Certified correlations of the spin-½ Heisenberg ladder with unequal legs, and with four-spin exchange

Each cell n ∈ ℤ has spins aₙ and bₙ of length ½ (ħ = 1), and

H = Σₙ [aₙ·aₙ₊₁ − 0.5 bₙ·bₙ₊₁ + 1.5 aₙ·bₙ − (aₙ·bₙ)(aₙ₊₁·bₙ₊₁)].

Bound the mean of O = (aₙ·bₙ)(aₙ₊₁·bₙ₊₁), averaged over n, in every ground state, and then other correlations.

Bounds, including those on probabilities, are rounded outwards (lower ones down, upper ones up). Widths and probabilities come from the printed bounds.

The spectrum of O runs from −0.1875 to 0.5625. A matrix-product state of bond dimension χ = 32 has energy at most U = −1.697333 per cell. A ground state of H is a trial state for H + tΣₙO, so if that operator's energy is at least L(t), then t⟨O⟩ ≥ L(t) − U.

For t = 0.5, that operator is the sum of the translates of

K = 0.75 a₁·a₂ + 0.25 a₂·a₃ − 0.5 b₁·b₂ + 1.5 a₂·b₂ − 0.5 (a₁·b₁)(a₂·b₂).

The sectors of K begin at −1.421 for total spin ½, −1.221 for 3/2 and 0.46875 for 5/2. So ⟨O⟩ ≥ (−1.421 + 1.697333)/0.5 ≥ 0.552.

Averaged over translations, any state's density matrix on the consecutive sites b₁, a₂, b₂, a₃, b₃, a₄, b₄, a₅, b₅, a₆ (written b₁…a₆) has equal marginals on its first and last eight spins. Minimizing the energy over all such matrices, at round values of t picked with hindsight from the optimization below, gives:

t | L(t) | ⟨O⟩
−0.05 | −1.725258 | ≤ 0.55850
−0.02 | −1.7085028 | ≤ 0.55849
−0.01 | −1.7029184 | ≤ 0.55854
0.01 | −1.6917507 | ≥ 0.55823
0.02 | −1.6861673 | ≥ 0.55828
0.05 | −1.669420 | ≥ 0.55826

With t optimized for each side (in places only coarsely), and shown rounded, the interval closes as follows. Each row rests on separate certificates, which are not printed. Widths are fractions of the operator's spectral range.

best cluster tried of each length, by L(0) | L(0) | best t found (lower, upper) | ⟨O⟩ | width | time
a₁…b₂ | −1.714 | 1.29, −15 | 0.538 to 0.5625 | 3.3% | 0.2 s
a₁…a₃ | −1.69785 | 0.41, −0.66 | 0.5557 to 0.5598 | 0.55% | 0.2 s
b₁…a₄ | −1.69753 | 0.28, −0.38 | 0.5569 to 0.5594 | 0.33% | 0.08 s
a₁…a₄ | −1.697365 | 0.12725, −0.142 | 0.55787 to 0.55881 | 0.13% | 0.1 s
a₁…b₄ | −1.697365 | 0.12725, −0.142 | 0.55787 to 0.55881 | 0.13% | 0.1 s
a₁…a₅ | −1.697336 | 0.0336, −0.039 | 0.55825 to 0.55852 | 0.036% | 0.7 s
b₁…a₆ | −1.697335 | 0.028, −0.028 | 0.55829 to 0.55849 | 0.027% | 4 s

Without any U, b₁…a₆ allows −0.1875 to 0.5625; with U = −0.588 (χ = 1), −0.116 to 0.5625; with U = −1.6908 (χ = 2), 0.548 to 0.5625.

The same method bounds other means. The last two columns, from the density matrix that gives L(0) and from the trial state, are uncertified.

operator | spectral range | proved on b₁…a₆ | width | at L(0) | trial state
aₙ·aₙ₊₁ | 1 | −0.04071 to −0.03975 | 0.096% | −0.04023 | −0.04022
aₙ·bₙ | 1 | −0.74599 to −0.74579 | 0.020% | −0.74589 | −0.74589
(aₙ·bₙ)(aₙ₊₁·bₙ₊₁) | 0.75 | 0.55829 to 0.55849 | 0.027% | 0.55839 | 0.55839
bₙ·aₙ₊₁ | 1 | 0.03774 to 0.03862 | 0.088% | 0.03818 | 0.03817
bₙ·aₙ₊₂ | 1 | −0.00316 to −0.00230 | 0.086% | −0.00273 | −0.00266
aₙ·aₙ₊₂ | 1 | 0.00230 to 0.00315 | 0.085% | 0.00273 | 0.00265
bₙ·aₙ₊₃ | 1 | −0.0009 to 0.0016 | 0.25% | 0.0011 | 0.0002
aₙ·aₙ₊₃ | 1 | −0.0016 to 0.0010 | 0.26% | −0.0011 | −0.0002

These averages over n have consequences. The spins aₙ and bₙ are entangled for at least some n, as −0.74579 < −0.25, the limit for separable states, and form a singlet with mean probability 99.5 to 99.6%. The signs of ⟨bₙ·aₙ₊₃⟩ and ⟨aₙ·aₙ₊₃⟩ stay open.